The bottom of a frustrated band on an infinite decorated chain of four sites per cell

The operator cᵢ† puts a particle on site i. H is the sum of h over all shifts of the site numbers by multiples of 4. Enclose the lowest one-particle energy E₀ for
  (a) h = (c₁†c₂ − c₁†c₅ + c₂†c₃ − c₂†c₄ + c₄†c₈ + h.c.) + 2c₁†c₁ + 2c₃†c₃ + c₄†c₄
  (b) h = (c₁†c₂ + c₁†c₅ − c₂†c₃ − c₂†c₄ − c₄†c₈ + h.c.) − c₁†c₁
  (c) h = (−c₁†c₂ − 2c₁†c₅ − c₂†c₃ − 2c₂†c₄ + 2c₄†c₈ + h.c.) + 2c₂†c₂
  (d) h = (−2c₁†c₂ − c₁†c₅ − c₂†c₃ − 2c₂†c₄ + c₄†c₈ + h.c.) + 2c₂†c₂ + c₃†c₃ + 2c₄†c₄

Bounds are rounded outwards (lower ones down, upper ones up). Percentages come from the rounded numbers as printed.

(a) For amplitudes that gain a phase z = exp(ik) per cell, H becomes
  [2 − z − z⁻¹, 1, 0, 0]
  [1, 0, 1, −1]
  [0, 1, 2, 0]
  [0, −1, 0, 1 + z + z⁻¹]
Making every hopping negative can only lower E₀, as replacing ψ by |ψ| shows. The least ratio Hψ/ψ of any positive ψ is then a lower bound (Barta). With all hoppings negative and z = 1, (1, 2, 1, 2) goes to (−2, −4, 0, −4), so E₀ ≥ −2.

With the true signs, and x = cos k in [−1, 1], the leading minors of H + 1.8 are
  −2x + 3.8 ≥ 1.8, least at x = 1
  −3.6x + 5.84 ≥ 2.24, least at x = 1
  −11.68x + 18.392 ≥ 6.712, least at x = 1
  −23.36x² + 11.68x + 37.0576 ≥ 2.0176, least at x = −1
The last is never negative and the others are positive, so by Sylvester's criterion E₀ ≥ −1.8. But det(H + 1.7) = −21.16x² + 10.58x + 29.1671 is −2.5729 at x = −1, so a level lies below −1.7.

Hence −1.8 ≤ E₀ ≤ −1.7, a gap of 3.4% of the upper bound's depth below the spectrum's mean (at 5/4). Numerically (uncertified) E₀ ≈ −1.7584, so the upper bound has 58% of the slack.

(b) Now H(z) is
  [−1 + z + z⁻¹, 1, 0, 0]
  [1, 0, −1, −1]
  [0, −1, 0, 0]
  [0, −1, 0, −z − z⁻¹]
With all hoppings negative and z = 1, (4, 2, 1, 2) goes to (−14, −7, −2, −6), so E₀ ≥ −7/2 = −3.5.

With the true signs, the leading minors of H + 3.4 are
  2x + 2.4 ≥ 0.4, least at x = −1
  6.8x + 7.16 ≥ 0.36, least at x = −1
  21.12x + 21.944 ≥ 0.824, least at x = −1
  −42.24x² + 21.12x + 66.4496 ≥ 3.0896, least at x = −1
So E₀ ≥ −3.4. But det(H + 3.3) = −39.56x² + 19.78x + 56.5851 is −2.7549 at x = −1, so a level lies below −3.3.

Hence −3.4 ≤ E₀ ≤ −3.3, a gap of 3.3% of the upper bound's depth below the spectrum's mean (at −1/4). Numerically E₀ ≈ −3.3492, so the lower bound has 51% of the slack.

(c) Now H(z) is
  [−2z − 2z⁻¹, −1, 0, 0]
  [−1, 2, −1, −2]
  [0, −1, 0, 0]
  [0, −2, 0, 2z + 2z⁻¹]
With all hoppings negative and z = 1, (4, 3, 1, 7) goes to (−19, −13, −3, −34), so E₀ ≥ −34/7 ≥ −4.86.

With the true signs, the leading minors of H + 4.7 are
  −4x + 4.7 ≥ 0.7, least at x = 1
  −26.8x + 30.49 ≥ 3.69, least at x = 1
  −121.96x + 138.603 ≥ 16.643, least at x = 1
  −487.84x² + 56.4x + 563.0741 ≥ 18.8341, least at x = −1
So E₀ ≥ −4.7. But det(H + 4.6) = −469.76x² + 55.2x + 515.4576 is −9.5024 at x = −1, so a level lies below −4.6.

Hence −4.7 ≤ E₀ ≤ −4.6, a gap of 2.0% of the upper bound's depth below the spectrum's mean (at 1/2). Numerically E₀ ≈ −4.6346, so the lower bound has 65% of the slack.

(d) Now H(z) is
  [−z − z⁻¹, −2, 0, 0]
  [−2, 2, −1, −2]
  [0, −1, 1, 0]
  [0, −2, 0, 2 + z + z⁻¹]
With all hoppings negative and z = 1, (5, 3, 1, 2) goes to (−16, −9, −2, −6), so E₀ ≥ −16/5 = −3.2.

With the true signs, the leading minors of H + 3 are
  −2x + 3 ≥ 1, least at x = 1
  −10x + 11 ≥ 1, least at x = 1
  −38x + 41 ≥ 3, least at x = 1
  −76x² − 76x + 157 ≥ 5, least at x = 1
So E₀ ≥ −3. But det(H + 2.9) = −72.44x² − 72.44x + 135.6631 is −9.2169 at x = 1, so a level lies below −2.9.

Hence −3 ≤ E₀ ≤ −2.9, a gap of 2.4% of the upper bound's depth below the spectrum's mean (at 5/4). Numerically E₀ ≈ −2.9662, so the upper bound has 66% of the slack.